Random pinning in a harmonic square lattice with diagonals: the zero-point energy

Atoms of mass 1 on the infinite square lattice with diagonals (both diagonals of every square are bonds) have one displacement x each. A site has 4 side bonds and 4 diagonal bonds. A bond costs ½K(x_i − x_j)², with K = 1 (side) and 2 (diagonal), and each site has a tether ½x². Independently, with probability 1/2, each tether has its stiffness multiplied by 9.
Bound the quantum ground-state energy per atom, e, with ħ = 1.

Bounds and ranges, including those in percent, are rounded outwards (lower ends down, upper ends up). Gaps and other percentages come from the printed bounds.

Let ξ = 1 or 9 be the factor on a tether's stiffness, so that ξ_k = ⟨ξᵏ⟩ = 5, 41, 365, 3281. With D the force-constant matrix in mass-weighted coordinates, e = ½ tr √D per atom. This is 1.767594 to 1.767595 if every ξ = 1, and 2.276820 to 2.276821 if every ξ = 9. It is jointly concave in the ξ's and, as a trace norm, jointly convex in their square roots. By Jensen's inequality, the uniform crystal with ξ = 5 gives e ≤ 2.0408, and that with ξ = 4 = ⟨√ξ⟩² gives e ≥ 1.9767. Raising one ξ lowers D^(−1/2), and with it the slope of e in any other, so e is also concave in the probability. Two pure domains thus give e ≥ 1/2 × 1.767594 + 1/2 × 2.276820 ≥ 2.0222.

At most μ₀ = 1 mode per atom can have ω > 0. The moments μ_k = tr Dᵏ per atom are sums over closed walks on the atoms. Staying has the weight (12 + ξ)/m, and stepping along a bond −K/m. Using one tether j times brings a factor ξ_j:
μ₁ = 12 + ξ₁ = 17
μ₂ = 164 + 24ξ₁ + ξ₂ = 325
μ₃ = 2400 + 492ξ₁ + 36ξ₂ + ξ₃ = 6701
μ₄ = 36900 + 9600ξ₁ + 944ξ₂ + 40ξ₁² + 48ξ₃ + ξ₄ = 145405

Now 2e sums ω over the modes, and μ_k sums ω²ᵏ. By Hölder's inequality, e ≤ ½√(μ₀μ₁) ≤ 2.0616 and e ≥ ½√(μ₁³/μ₂) ≥ 1.9440. Polynomials that are nonnegative for ω ≥ 0 and have no odd power beyond ω, summed over the modes, do better:
(ω − 3)²(ω − 5)²(ω² + 16ω + 79) = ω⁶ − 83ω⁴ + 3811ω² − 15360ω + 17775 ≥ 0, so 30720e ≤ 17775μ₀ + 3811μ₁ − 83μ₂ + μ₃, or e ≤ 2.0277.
ω(ω − 4)²(ω − 5)²(101ω³ + 1818ω² + 11821ω + 29160) = 101ω⁸ − 8682ω⁶ + 291381ω⁴ − 5769200ω² + 11664000ω ≥ 0, so 23328000e ≥ 5769200μ₁ − 291381μ₂ + 8682μ₃ − 101μ₄, or e ≥ 2.0091.

Such polynomials with n double roots need the moments up to μ_2n, and the best roots are Gauss nodes. The moments are exact, from an expansion in the fluctuations of ξ with the listed number of terms.
n | μ_2n/μ_(2n−1) | terms | e ≥ | e ≤ | gap/upper bound | seconds from n − 1 to n
2 | 21.7 | 42 | 2.0138 | 2.0267 | 0.64% | 0.003
3 | 23.1 | 170 | 2.02194 | 2.02450 | 0.13% | 0.004
4 | 23.9 | 642 | 2.02373 | 2.02423 | 0.025% | 0.007
5 | 24.5 | 2330 | 2.024074 | 2.024184 | 0.0054% | 0.02
6 | 24.9 | 8306 | 2.024152 | 2.024178 | 0.0013% | 0.07
7 | 25.2 | 29098 | 2.024170 | 2.024177 | 0.00035% | 0.3
In all, 2.024170 ≤ e ≤ 2.024177.

The random mixture lies 0.097% to 0.098% above two pure domains. At other probabilities, with n = 9:
probability | μ₁ | μ₂ | e ≥ | e ≤ | excess over domains
0.1 | 13.8 | 216.2 | 1.819346 | 1.819357 | 0.045% to 0.047%
0.25 | 15 | 257 | 1.896525 | 1.896529 | 0.085% to 0.086%
0.75 | 19 | 393 | 2.150877 | 2.150878 | 0.063% to 0.064%
0.9 | 20.2 | 433.8 | 2.226525 | 2.226526 | 0.028% to 0.029%